A particle in a convex quadrilateral

The vertices are A(0, 0), B(3, 0), C(6, 3) and D(2, 4). Bound the lowest eigenvalue λ of the continuum −∇² with hard walls.

Bounds are rounded outwards (lower ones down, upper ones up), and mean energies are rounded up. Gaps and errors come from the printed bounds.

Each side has a linear function d that vanishes on it, and a point's distance from it is d/|∇d|.

side | function | length | value at (3, 2) | length/distance
AB | d₁ = y | 3 | 2 | 3/2
BC | d₂ = y + 3 − x | 3√2 | 2 | 3
CD | d₃ = 18 − x − 4y | √17 | 7 | 17/7
DA | d₄ = 2x − y | 2√5 | 4 | 5/2

The area is S = 13.5, the perimeter P = 15.8379, and the last column adds up to Q = 9.4286. As 9d₂ + d₃ + 5d₄ = 45, the inradius is R ≤ 45/(9√2 + √17 + 5√5) ≤ 1.606. With j = 2.4048255… the first zero of J₀, the classical inequalities for convex regions give:

name | inequality | bound
Hersch | λ ≥ (π/2R)² | 0.9566
Makai | λ ≥ (πP/4S)² | 0.8489
Faber–Krahn | λ ≥ πj²/S | 1.345
Pólya–Szegő | λ ≤ j²Q/2S | 2.020
Pólya | λ ≤ (πP/2S)² | 3.396

Next, |∇ψ|² = (1/13)(2∂xψ + 3∂yψ)² + (1/13)(3∂xψ − 2∂yψ)². The longest chords in these directions are (9/7)×(2, 3) (between A and (18/7, 27/7)) and 1×(3, −2) (between D and (5, 2)). On a chord t×v, the squared derivative along v costs at least π²/t², so λ ≥ π²(49/1053 + 1/13) ≥ 1.218.

Barta's bound is the infimum of −∇²φ/φ for a positive φ. With φ = d₁^0.3 d₂^0.8 d₃^0.7 d₄^0.9 that ratio is

0.21/d₁² + 0.32/d₂² + 3.57/d₃² + 0.45/d₄² − 0.48/(d₁d₂) + 1.68/(d₁d₃) + 0.54/(d₁d₄) + 3.36/(d₂d₃) + 4.32/(d₂d₄) − 2.52/(d₃d₄).

Exact Bernstein coefficients on 19 triangles show it to be at least 0.953. At (2.7, 2.1), where d = (2.1, 2.4, 6.9, 3.3), it is 0.9558. This bound is below Faber–Krahn's.

Crouzeix–Raviart elements prove λ₂ ≥ 3.29, so Temple's bound is mean − variance/(3.29 − mean). The trial states are d₁d₂d₃d₄ times a polynomial. The mean energy and variance below belong to the polynomial that is best for Temple, and Rayleigh's upper bound has its own.

degree | terms | mean | variance | Temple | Rayleigh | gap/Rayleigh | time
0 | 1 | 1.751 | 1.178 | 0.985 | 1.751 | 44% | 5 ms
1 | 3 | 1.727 | 1.021 | 1.073 | 1.726 | 38% | 5 ms
2 | 6 | 1.647 | 0.227 | 1.508 | 1.634 | 7.7% | 7 ms
4 | 15 | 1.809 | 0.344 | 1.576 | 1.626 | 3.1% | 10 ms
6 | 28 | 2.036 | 0.540 | 1.605 | 1.624 | 1.2% | 20 ms
8 | 45 | 2.0222 | 0.524 | 1.608 | 1.62358 | 0.96% | 30 ms

Lehmann–Goerisch with 446 quintic finite-element functions gives 1.623277 ≤ λ ≤ 1.623280. Measured from the latter, Temple's error at degree 8 is about 51 times Rayleigh's. At B, with 135.0°, ψ grows as r^1.33, but these polynomials as r².